Two bosons and an impurity in a one-dimensional trap

Two identical bosons A of mass 2 and an atom B of mass 1 move on a continuous line, each in a harmonic trap with ħ = ω = 1. Pairs repel by gδ(x − x′), with g(AA) = 0.5 and g(AB) = 3. E is the third level of even parity of the internal motion, without the centre of mass's ½.

Bounds are rounded outwards (lower ones down, upper ones up). Gaps come from the printed numbers.

In mass-scaled coordinates this is a plane oscillator, where a pair of reduced mass μ makes a δ line of strength γ = g√μ: 0.5√1 = 0.50000 for AA and 3√(2/3) = 2.4495 for AB. Each ordering fills a wedge of angle φ, with cos²φ = 1 × (2/3)/2² = 1/6 (65.905°) for AAB and cos²φ = (2/3) × (2/3)/1² = 4/9 (48.190°) for ABA. Free levels are 1, 3, 3, 5, 5, 5, 7, 7, …, and hard cores on all three pairs give 3 + 180°/65.905° in AAB, so 3 ≤ E ≤ 5.732.

In the free states with (2, 0) and (0, 2) quanta along and across AA, √π V = 0.50000 × [[1, 0], [0, 1/2]] + 2 × 2.4495 × [[3/8, 5/24], [5/24, 17/24]] ≈ [[2.337, 1.021], [1.021, 3.720]], with eigenvalues 1.795 and 4.262, so first order estimates 3 + 4.262/√π = 5.405.

Weinstein weakens each line by letting it act on only n Hermite modes. With G their free resolvent, each negative eigenvalue of 1/γ + G(ε) is a level lifted above ε. Take ε = 3.9 and the mode exp(−x²/2), which leaves 3.4 for the motion across. On one line G = Γ(−1.45)/2Γ(−0.95) = −0.0604. Between lines √π G = Σⱼ C(2j, j) 4⁻ʲ cos²ʲφ/(2j + 1 − ε):
AA and AB: −1/2.9 − (1/12)/0.9 + (1/96)/1.1 + (5/3456)/3.1 + 0.000211/5.1 + …, so the whole series gives G = −0.2412
AB and the other AB: −1/2.9 − (2/9)/0.9 + (2/27)/1.1 + (20/729)/3.1 + (70/6561)/5.1 + …, so G = −0.2892.
On AA and the normalized sum of the AB modes (whose coupling to AA gains √2), 1/γ + G = [[2.0000 − 0.0604, −0.3411], [−0.3411, 0.4082 − 0.0604 − 0.2892]], with eigenvalues −0.0013 and 2.00. Of three free levels under 3.9, two can stay, so E ≥ 3.9. At 3.95, [[1.970, −0.332], [−0.332, 0.102]] lifts zero of three, too few.

Rayleigh–Ritz with polynomials in each wedge's polar coordinates gives upper bounds. Gaps are relative to the shift from 3, about 1.21.
n | trial functions | lower | upper | gap | time
1 | hard cores | 3.90 | 5.74 | 152% | 80 ms
2 | 15 | 4.04 | 4.42 | 31% | 80 ms
4 | 45 | 4.199 | 4.213 | 1.2% | 90 ms
8 | 91 | 4.2098 | 4.2126 | 0.23% | 0.13 s
16 | 191 | 4.21176 | 4.21253 | 0.064% | 0.23 s
32 | 305 | 4.21228 | 4.21253 | 0.021% | 0.40 s
So 4.21228 ≤ E ≤ 4.21253. Eight modes give 4.014 without AA (whose trial ⟨V⟩ is 0.181) and 3.233 without AB (whose trial ⟨V⟩ is 0.377).

The same methods enclose the other low levels of this symmetry.
level | free | bounds (lower at n = 8) | all cores hard
lowest | 1 | [2.3197, 2.3208] | 1 + 180°/65.905° ≈ 3.731 in AAB
second | 3 | [3.86033, 3.86054] | 1 + 180°/48.190° ≈ 4.735 in ABA
fourth | 5 | [5.177284, 5.177292] | 1 + 360°/65.905° ≈ 6.462 in AAB
fifth | 5 | [5.77831, 5.77887] | 3 + 180°/48.190° ≈ 6.735 in ABA
sixth | 5 | [6.1276, 6.1327] | 5 + 180°/65.905° ≈ 7.731 in AAB

Scaling all couplings:
g(AA), g(AB) | lower at n = 16 | upper
0.05, 0.3 | 3.2227421 | 3.2227498
0.25, 1.5 | 3.82611 | 3.82645
1, 6 | 4.58709 | 4.58809
5, 30 | 5.32927 | 5.32963